Ising model on the spinel cation lattice, with J₁, J₂, J₃, J₅ and J₅′

The infinite spinel cation lattice has sites (1,1,−3), (3,−1,−1) of type A and (0,0,0), (2,2,0), (2,0,2), (0,2,2) of type B, repeated with periods (4,4,0), (4,0,4) and (0,4,4), with metric R² = x² + y² + z². Each site has a spin σ = ±1, and H = Σ J σᵢσⱼ, counting each pair once, with couplings labelled by symmetry class.

class | R² | example | pairs per site
1 | 8 | (0,0,0) to (2,2,0), B–B | 2
2 | 11 | (−3,1,1) to (0,0,0), A–B | 4
3 | 12 | (−1,3,−1) to (−3,1,1), A–A | 2/3
5 | 27 | (5,1,1) to (0,0,0), A–B | 4
5′ | 27 | (3,3,3) to (0,0,0), A–B, Δz = ±3 | 4/3

Bound the ground-state energy per site, E₀, for (J₁, J₂, J₃, J₅, J₅′) = (5, −3, 1, −2, 1), (3, 1, 1, 1, 1), (−3, 1, 2, −1, 1), (−3, 2, 2, −1, 1) and (6, 1, 2, 1, 5).

With spatial averages C = ⟨σᵢσⱼ⟩, the energy per site is E = 2J₁C₁ + 4J₂C₂ + (2/3)J₃C₃ + 4J₅C₅ + (4/3)J₅′C₅′. An inequality that holds in every state of a small cluster can be averaged over all the cluster's symmetry images. That makes it a linear constraint on these moments in any configuration, periodic or not. Below, a, b, c, … are the values on a cluster's sites, in order, and brackets give the classes of their pairs. Each step adds a constraint that the last optimum violates, and minimizes E again. The steps were picked from a wider search, with the final certificate known.

For (5, −3, 1, −2, 1), E = 10C₁ − 12C₂ + (2/3)C₃ − 8C₅ + (4/3)C₅′. Term by term, E ≥ −32 at the moments (C₁, C₂, C₃, C₅, C₅′) = (−1, 1, −1, 1, −1).
On the triangle a (0,0,0), b (−3,1,1), c (0,2,2) [ac in class 1; ab, bc in 2], ⟨(a−b+c)²⟩ = 3 + 2C₁ − 4C₂ ≥ 1, as the sum is odd, so L₁ = 1 + C₁ − 2C₂ ≥ 0. It was −2 at the last optimum; now linear programming gives E ≥ −20 at (−1, 0, −1, 1, −1).
On the triangle a (0,0,0), b (5,1,1), c (0,2,2) [ac in 1; ab, bc in 5], (a−b+c)² ≥ 1 gives L₂ = 1 + C₁ − 2C₅ ≥ 0. It was −2; now E ≥ −12 at (−1, 0, −1, 0, −1).
On (0,0,0), (2,2,0), (2,0,2) [all pairs in class 1], (a+b+c)² ≥ 1 gives L₃ = 1 + 3C₁ ≥ 0. It was −2, but (−1/3, 1/3, −1, 1/3, −1) still reaches −12.
On (−1,3,−1), (0,0,0), (−3,1,1) [ab, bc in 2; ac in 3], (a−b+c)² ≥ 1 gives L₄ = 1 − 2C₂ + C₃ ≥ 0. It was −2/3; now E ≥ −104/9 at (−1/3, 1/3, −1/3, 1/3, −1).
On a (3,−1,−1), b (0,0,0), c (2,2,0), d (1,−3,1), e (2,0,2) [bc, be, ce in 1; ab, ac, ae, bd, de in 2; ad in 3; cd in 5], ⟨(b+c+e−a−d)²⟩ = 5 + 6C₁ − 10C₂ + 2C₃ − 2C₅ ≥ 1, so L₅ = 2 + 3C₁ − 5C₂ + C₃ − C₅ ≥ 0. It was −4/3; now E ≥ −32/3 at (−1/3, 1/3, 1, 1/3, −1).
On (0,0,0), (5,1,1), (3,3,3) [bc in 3; ab in 5; ac in 5′], (a−b+c)² ≥ 1 gives L₆ = 1 − C₃ − C₅ + C₅′ ≥ 0. It was −4/3; now E ≥ −80/9 at (−1/3, 1/3, 1, 1/3, 1/3).
On a (0,0,0), b (2,2,0), c (−3,1,1), d (2,0,2), e (0,2,2) [ab, ad, ae, bd, be, de in 1; ac, ce in 2; bc, cd in 5], ⟨(a+b−c+d+e)²⟩ = 5 + 12C₁ − 4C₂ − 4C₅ ≥ 1, so L₇ = 1 + 3C₁ − C₂ − C₅ ≥ 0. It was −2/3; now E ≥ −26/3 at (0, 1/2, 1, 1/2, 1/2).
The certificate is E + 26/3 = 2L₂ + (7/3)L₅ + (4/3)L₆ + (1/3)L₇ + (1/3)(1 − C₃), in which no term is negative. From above, a search of periodic cells suggests σ = −1 only where x + y + z ≡ 0 mod 8 (6-site cell). Per cell 6 of 12, 6 of 24, 0 of 4, 6 of 24 and 2 of 8 pairs are antiparallel, which matches the optimum, so E₀ = −26/3.
Relative to the ordering energy (a uniformly random configuration’s energy minus this one’s), 26/3, the gap went 269%, 131%, 38%, 38%, 33%, 23%, 2.6%, 0, and dropping one constraint reopens it to 19% (L₂), 23% (L₅), 23% (L₆) or 2.6% (L₇). For general couplings the multipliers are (−2J₁ − 12J₅ − 4J₅′)/5 on L₂, (−3J₁ − 15J₂ − 3J₅ − J₅′)/15 on L₅, 4J₅′/3 on L₆, (3J₁ + 3J₂ + 3J₅ + J₅′)/3 on L₇ and (−3J₁ − 15J₂ − 10J₃ − 3J₅ − 21J₅′)/15 on (1 − C₃). Varying J₃ alone, the proof holds for J₃ ≤ 3/2.

For (3, 1, 1, 1, 1), E = 6C₁ + 4C₂ + (2/3)C₃ + 4C₅ + (4/3)C₅′. With L₁ to L₇, E ≥ −12 at (−1/3, −1, −1, −1, −1).
On the sites of L₂, (a+b+c)² ≥ 1 gives L₈ = 1 + C₁ + 2C₅ ≥ 0. It was −4/3; now E ≥ −28/3 at (−1/3, −1, −1, −1/3, −1).
On the sites of L₁, (a+b+c)² ≥ 1 gives L₉ = 1 + C₁ + 2C₂ ≥ 0. It was −4/3; now E ≥ −20/3 at (−1/3, −1/3, −1, −1/3, −1).
On (0,0,0), (2,2,0), (−1,−1,3) [ab in 1; ac in 2; bc in 5′], (a+b+c)² ≥ 1 gives L₁₀ = 1 + C₁ + C₂ + C₅′ ≥ 0. It was −2/3; now E ≥ −52/9 at (−1/3, −1/3, −1, −1/3, −1/3).
On the sites of L₄, (a+b+c)² ≥ 1 gives L₁₁ = 1 + 2C₂ + C₃ ≥ 0. It was −2/3; now E ≥ −16/3 at (−1/3, −1/3, −1/3, −1/3, −1/3).
On a (−1,3,−1), b (0,0,0), c (2,2,0), d (−3,1,1), e (2,0,2) [bc, be, ce in 1; ab, ac, bd in 2; ad in 3; cd, de in 5; ae in 5′], ⟨(a+b+c+d+e)²⟩ = 5 + 6C₁ + 6C₂ + 2C₃ + 4C₅ + 2C₅′ ≥ 1, so L₁₂ = 2 + 3C₁ + 3C₂ + C₃ + 2C₅ + C₅′ ≥ 0. It was −4/3; now E ≥ −40/9 at (−1/3, −1/3, 1, −1/3, −1/3).
On the sites of L₇, ⟨(a+b+c+d+e)²⟩ = 5 + 12C₁ + 4C₂ + 4C₅ ≥ 1, so L₁₃ = 1 + 3C₁ + C₂ + C₅ ≥ 0. It was −2/3; now E ≥ −4 at (0, −1/2, 1, −1/2, −1/2).
The certificate is E + 4 = (2/9)L₆ + (2/3)L₈ + (10/9)L₁₂ + (2/3)L₁₃ + (2/9)(1 − C₃). Take σ = −1 only where x + y − z ≡ 3, 4, 5 mod 8 (6-site cell). Per cell 6 of 12, 18 of 24, 0 of 4, 18 of 24 and 6 of 8 pairs are antiparallel, which matches the optimum, so E₀ = −4.
Relative to the ordering energy, 4, the gap went 200%, 133%, 67%, 44%, 33%, 11%, 0, and dropping one constraint reopens it to 17% (L₈), 17% (L₁₂) or 11% (L₁₃). Dropping just L₆ costs nothing. As C₅ = −1/2 − (1/12)L₆ + (1/2)L₈ + (1/12)L₁₂ − (1/4)L₁₃ + (1/6)(1 − C₃), any configuration within ε of E₀ has −1/2 − (3/8)ε ≤ C₅ ≤ −1/2 + (3/4)ε.

For (−3, 1, 2, −1, 1), E = −6C₁ + 4C₂ + (4/3)C₃ − 4C₅ + (4/3)C₅′. With L₁ to L₁₃, E ≥ −38/3 at (1, 0, −1, 1, −1).
On (0,0,0), (2,2,0), (−3,1,1) [ab in 1; ac in 2; bc in 5], (a−b+c)² ≥ 1 gives L₁₄ = 1 − C₁ + C₂ − C₅ ≥ 0. It was −1; now E ≥ −26/3 at (1, 0, −1, 0, −1).
On the sites of L₁₀, (b+c−a)² ≥ 1 gives L₁₅ = 1 − C₁ − C₂ + C₅′ ≥ 0. It was −1; now E ≥ −22/3 at (1, 0, −1, 0, 0).
The certificate is E + 22/3 = (2/3)L₁₁ + 4L₁₄ + (4/3)L₁₅ + (2/3)(1 − C₁) + (2/3)(1 + C₃). Take σ = +1 only where x ≡ 3 mod 4 (6-site cell). Per cell 0 of 12, 12 of 24, 4 of 4, 12 of 24 and 4 of 8 pairs are antiparallel, which matches the optimum, so E₀ = −22/3.
Relative to the ordering energy, 22/3, the gap went 73%, 18%, 0, and dropping one constraint reopens it to 12% (L₁₁), 67% (L₁₄) or 18% (L₁₅). For general couplings the multipliers are (6J₂ + 6J₅ + 2J₅′)/3 on L₁₁, −4J₅ on L₁₄, 4J₅′/3 on L₁₅, (12J₅ − 6J₁ − 4J₅′)/3 on (1 − C₁) and (2J₃ − 6J₂ − 6J₅ − 2J₅′)/3 on (1 + C₃). Varying J₅ alone, the proof holds for −7/6 ≤ J₅ ≤ −2/3. Above −2/3 the structure is beaten by σ = −1 on type A and σ = +1 on type B, with moments (1, −1, 1, −1, −1).

For (−3, 2, 2, −1, 1), E = −6C₁ + 8C₂ + (4/3)C₃ − 4C₅ + (4/3)C₅′. With L₁ to L₁₅, E ≥ −10 at (1, −1, 1, −1, −1).
The certificate is E + 10 = (4/3)L₆ + (8/3)L₁₁ + (8/3)L₁₄ + (10/3)(1 − C₁). Take σ = −1 on type A and σ = +1 on type B. Per cell 0 of 12, 24 of 24, 0 of 4, 24 of 24 and 8 of 8 pairs are antiparallel, which matches the optimum, so E₀ = −10.
Relative to the ordering energy, 10, dropping one constraint reopens the gap to 8.9% (L₁₁) or 53% (L₁₄). Dropping just L₆ costs nothing. For general couplings the multipliers are 4J₅′/3 on L₆, (2J₃ + 4J₅′)/3 on L₁₁, (−12J₅ − 4J₅′)/3 on L₁₄, (12J₅ + 4J₅′ − 6J₁)/3 on (1 − C₁) and (12J₂ − 4J₃ + 12J₅ − 4J₅′)/3 on (1 + C₂). Varying J₃ alone, the proof holds for −2 ≤ J₃ ≤ 2.

For (6, 1, 2, 1, 5), E = 12C₁ + 4C₂ + (4/3)C₃ + 4C₅ + (20/3)C₅′. With L₁ to L₁₅, E ≥ −53/5 at (−3/10, 1/4, −1/5, −7/20, −19/20).
On the sites of L₆, (a+b+c)² ≥ 1 gives L₁₆ = 1 + C₃ + C₅ + C₅′ ≥ 0. It was −1/2; now E ≥ −92/9 at (−1/3, 1/3, 1/3, −1/3, −1).
On (3,−1,−1), (0,0,0), (3,3,3) [ab in 2; bc in 5′; ac in a further class 6, with R² = 32], (b+c−a)² ≥ 1 gives 1 − C₂ + C₅′ − C₆ ≥ 0. On the centred tetrahedron a (5,−3,−3), b (1,1,−3), c (3,−1,−1), d (1,−3,1), e (5,1,1) [ac, bc, cd, ce in 3; ab, ad, ae, bd, be, de in 6], ⟨(a+b−c+d+e)²⟩ = 5 − 8C₃ + 12C₆ ≥ 1, so 1 − 2C₃ + 3C₆ ≥ 0. Adding these two with weights 3 and 1 cancels C₆ and leaves L₁₇ = 4 − 3C₂ − 2C₃ + 3C₅′ ≥ 0. It was −2/3; now E ≥ −448/45 at (−1/3, 4/15, 1/5, −4/15, −14/15).
On a (−1,3,−1), b (0,0,0), c (2,2,0), d (−3,1,1), e (2,0,2), f (0,2,2), g (−1,−1,3), add these lines, whose means follow the arrows:
  3ce + 2(bc + be + cf + ef) + bf → 12C₁
  ab + ac + af + bd + bg + df + eg + fg → 8C₂
  ad + dg → 2C₃
  2(cd + de) → 4C₅
  2(ae + cg) → 4C₅′
Over 2⁷ states the least sum is −6, so L₁₈ = 3 + 6C₁ + 4C₂ + C₃ + 2C₅ + 2C₅′ ≥ 0. It was −2/15; now E ≥ −146/15 at (−1/3, 3/10, 1/5, −3/10, −9/10).
On (3,−1,−1), (0,0,0), (3,3,3) [ab in 2; bc in 5′; ac in 6], (b+c−a)² ≥ 1 gives 1 − C₂ + C₅′ − C₆ ≥ 0. On a (5,−3,−3), b (3,−1,−1), c (0,0,0), d (2,2,0), e (2,0,2) [cd, ce, de in 1; bc, bd, be in 2; ab in 3; ac, ad, ae in a further class 8, with R² = 43], ⟨(a−b+c+d+e)²⟩ = 5 + 6C₁ − 6C₂ − 2C₃ + 6C₈ ≥ 1, so 2 + 3C₁ − 3C₂ − C₃ + 3C₈ ≥ 0. On a (5,−3,−3), b (1,1,−3), c (0,0,0), d (2,2,0), e (1,−3,1), f (5,1,1), g (2,0,2) [cd, cg, dg in 1; bc, bd, ce, df, eg, fg in 2; bg, cf, de in 5; ab, ae, af, be, bf, ef in 6; ac, ad, ag in 8], ⟨(a+b−c−d+e+f−g)²⟩ = 7 + 6C₁ − 12C₂ − 6C₅ + 12C₆ − 6C₈ ≥ 1, so 1 + C₁ − 2C₂ − C₅ + 2C₆ − C₈ ≥ 0. Adding these three with weights 6, 1 and 3 cancels C₆ and C₈ and leaves L₁₉ = 11 + 6C₁ − 15C₂ − C₃ − 3C₅ + 6C₅′ ≥ 0. It was −1/5; now E ≥ −864/89 at (−29/89, 26/89, 19/89, −28/89, −80/89).
On a (1,1,−3), b (0,−2,−2), c (−2,0,−2), d (3,−1,−1), e (−1,3,−1), f (−2,−2,0), g (0,0,0), k (2,2,0), l (1,−3,1), m (−3,1,1), o (2,0,2), p (0,2,2), add:
  4(bf + cf) + 3(bc + fg + op) + 2(bg + cg + go + gp + ko + kp) + gk → 30C₁
  2(ag + dg + eg) + ab + ac + ak + bd + bl + ce + cm + dk + do + ek + ep + fl + fm + gl + gm → 21C₂
  2(ad + ae + dl + em) → 8C₃
  2(ao + ap + be + cd + df + ef) + lp + mo → 14C₅
  3(af + dp + eo) + 2(bm + cl) → 13C₅′
Over 2¹² states the least sum is −18, so L₂₀ = 18 + 30C₁ + 21C₂ + 8C₃ + 14C₅ + 13C₅′ ≥ 0. It was −2/89; now E ≥ −728/75 at (−8/25, 7/25, 1/5, −7/25, −23/25).
The certificate is E + 728/75 = (34/75)L₁₆ + (38/75)L₁₇ + (8/5)L₁₈ + (2/15)L₁₉ + (4/75)L₂₀. Take σ = +1 only at (2,0,−6), (3,3,−5), (1,1,−3), (0,−2,−2), (4,2,−2), (3,−1,−1), (7,3,−1), (2,−6,0), (−8,0,0), (0,0,0), (8,0,0), (10,2,0), (−2,6,0), (6,6,0), (1,−3,1), (5,1,1), (5,9,1), (1,13,1), (4,−2,2), (2,0,2), (3,−5,3), (−1,−1,3), (0,4,4), (−2,0,6), (0,2,10), with periods (4,4,8), (−4,8,4), (8,8,−8) (54-site cell). Per cell 66 of 108, 86 of 216, 14 of 36, 134 of 216 and 70 of 72 pairs are antiparallel, and the moments are (−2/9, 11/54, 2/9, −13/54, −17/18), so −728/75 ≤ E₀ ≤ −238/27. The gap, (34/75)·(1/27) + (38/75)·(1/9) + (8/5)·(1/3) + (2/15)·(13/9) + (4/75)·(47/27) = 602/675, comes from L₁₆ = 1/27, L₁₇ = 1/9, L₁₈ = 1/3, L₁₉ = 13/9 and L₂₀ = 47/27. The search did not close it.
Relative to the ordering energy, 238/27, the gap went 20%, 16%, 13%, 10%, 10%, 10%, and dropping one constraint widens it to 12% (L₁₇). Dropping another loses only 0.053% (L₁₆), 0.30% (L₁₈), 0.30% (L₁₉) or 0.014% (L₂₀) of that energy. The simpler choice of σ = −1 only where 2x + z ≡ 0, 1, 5 mod 6 (18-site cell) has moments (−1/9, 1/9, 1/3, −1/3, −1), so the certificate's nonzero terms are L₁₈ = 4/9, L₁₉ = 10/3 and L₂₀ = 2, and it lies (8/5)·(4/9) + (2/15)·(10/3) + (4/75)·2 = 284/225 above the lower bound.

The searches whose results were kept took 2 s.